Saturation field of competing exchange on the square-kagome lattice with centred squares, J = (0.8, 1, −1)

Spins 1/2 sit on the infinite square-kagome lattice with centred squares. Its 2D cell has seven sites (A1 to A4, B1, B2, C), and B1(0,−1) is B1 shifted by (0,−1) cells. Each cell's 16 bonds form three symmetry classes:
class 1, J₁ = 0.8: A1–B1, A1–B2, A2–B1(0,−1), A2–B2(1,0), A3–B1(0,−1), A3–B2, A4–B1, A4–B2(1,0) (making a connected net)
class 2, J₂ = 1: A1–A3, A1–A4, A2–A3, A2–A4 (making squares)
class 3, J₃ = −1: A1–C, A2–C, A3–C, A4–C (spokes, making four-arm stars)
H = Σ J Sᵢ·Sⱼ − h Σ Sᶻᵢ counts each bond once, with ħ = 1. Bound h*, the least h at which the fully polarized state is a ground state.

Bounds are rounded outwards (lower ones down, upper ones up). Gaps come from the printed bounds.

Let p₁, p₂, p₃ average the singlet projector Π = 1/4 − S·S by class, and n average ν = 1/2 − Sᶻ. A cell's energy exceeds the polarized state's by −6.4 p₁ − 4p₂ + 4p₃ + 7hn. Since 0 ≤ Πᵢⱼ ≤ νᵢ + νⱼ, and the antiferromagnetic couplings sum to 3.6 at A1, 3.2 at B1 and 0 at C, h* ≤ 3.6.

Give a magnon, or one flipped spin, the amplitudes u = −4, −4, −4, −4, 9, 9, −2 on A1, A2, A3, A4, B1, B2, C in every cell. A bond's Π is then (Δu)²/2, and by class Σ(Δu)² is 8 × 13² = 1352, 0 and 4 × 2² = 16. So h* ≥ (0.8 × 1352 − 16)/(2 × 230) = 1332/575 > 2.316.

A search for compact bound states of two, three or four magnons found none that beats one magnon.

Spread the coefficients of −6.4 p₁ − 4p₂ + 4p₃ + 7hn over a cluster to make an operator W, perhaps with added terms whose weights cancel over equivalent places. If W ≥ 0, then summing its symmetry copies shows that no state lies below the polarized one, so h* ≤ h. Here is one of 12 clusters tried with tuned weights, the best trade-off of bound and simplicity in its size range:
I, a triangle with three of its five neighbours: A1, A4, C, B1, B2, B2(1,0)
The table has the best h at which a search by Newton's method certified each, to 0.001, with the number of free weights in brackets.
cluster | sites | equal weights | tuned weights | added pair terms | added three-site terms | gap relative to 2.316 | seconds
I | 6 | 2.864 | 2.318 (2) | 2.318 (6) | 2.318 (12) | 0.086% | 0.9

At h = 2.32, number the sites of I from 1 to 6 and share out these weights evenly:
Π, class 1, total −6.4: −6.35 over 1–4, 2–4; −0.05 over 1–5, 2–6
Π, class 2, total −4: −4 over 1–2
Π, class 3, total 4: 4 over 1–3, 2–3
ν, A sites, total 9.28: 9.28 over 1, 2
ν, B sites, total 4.64: 4.6 over 4; 0.04 over 5, 6
ν, C sites, total 2.32: 2.32 over 3
With 1 to 6 flipped spins, W's lowest levels are 0.0025, 0.0073, 0.033, 2.4, 7.0, 16. Interval Cholesky factorization proves W ≥ 0.0024 outside the polarized state, where it vanishes, so h* ≤ 2.32. The table's 2.318 comes from a separate certificate at that h, with the weights tuned to seven decimals.

The best upper bound is the table's entry for I with tuned weights, whose certificate isn't printed. So 2.316 ≤ h* ≤ 2.318. The two sides are only 0.002 apart.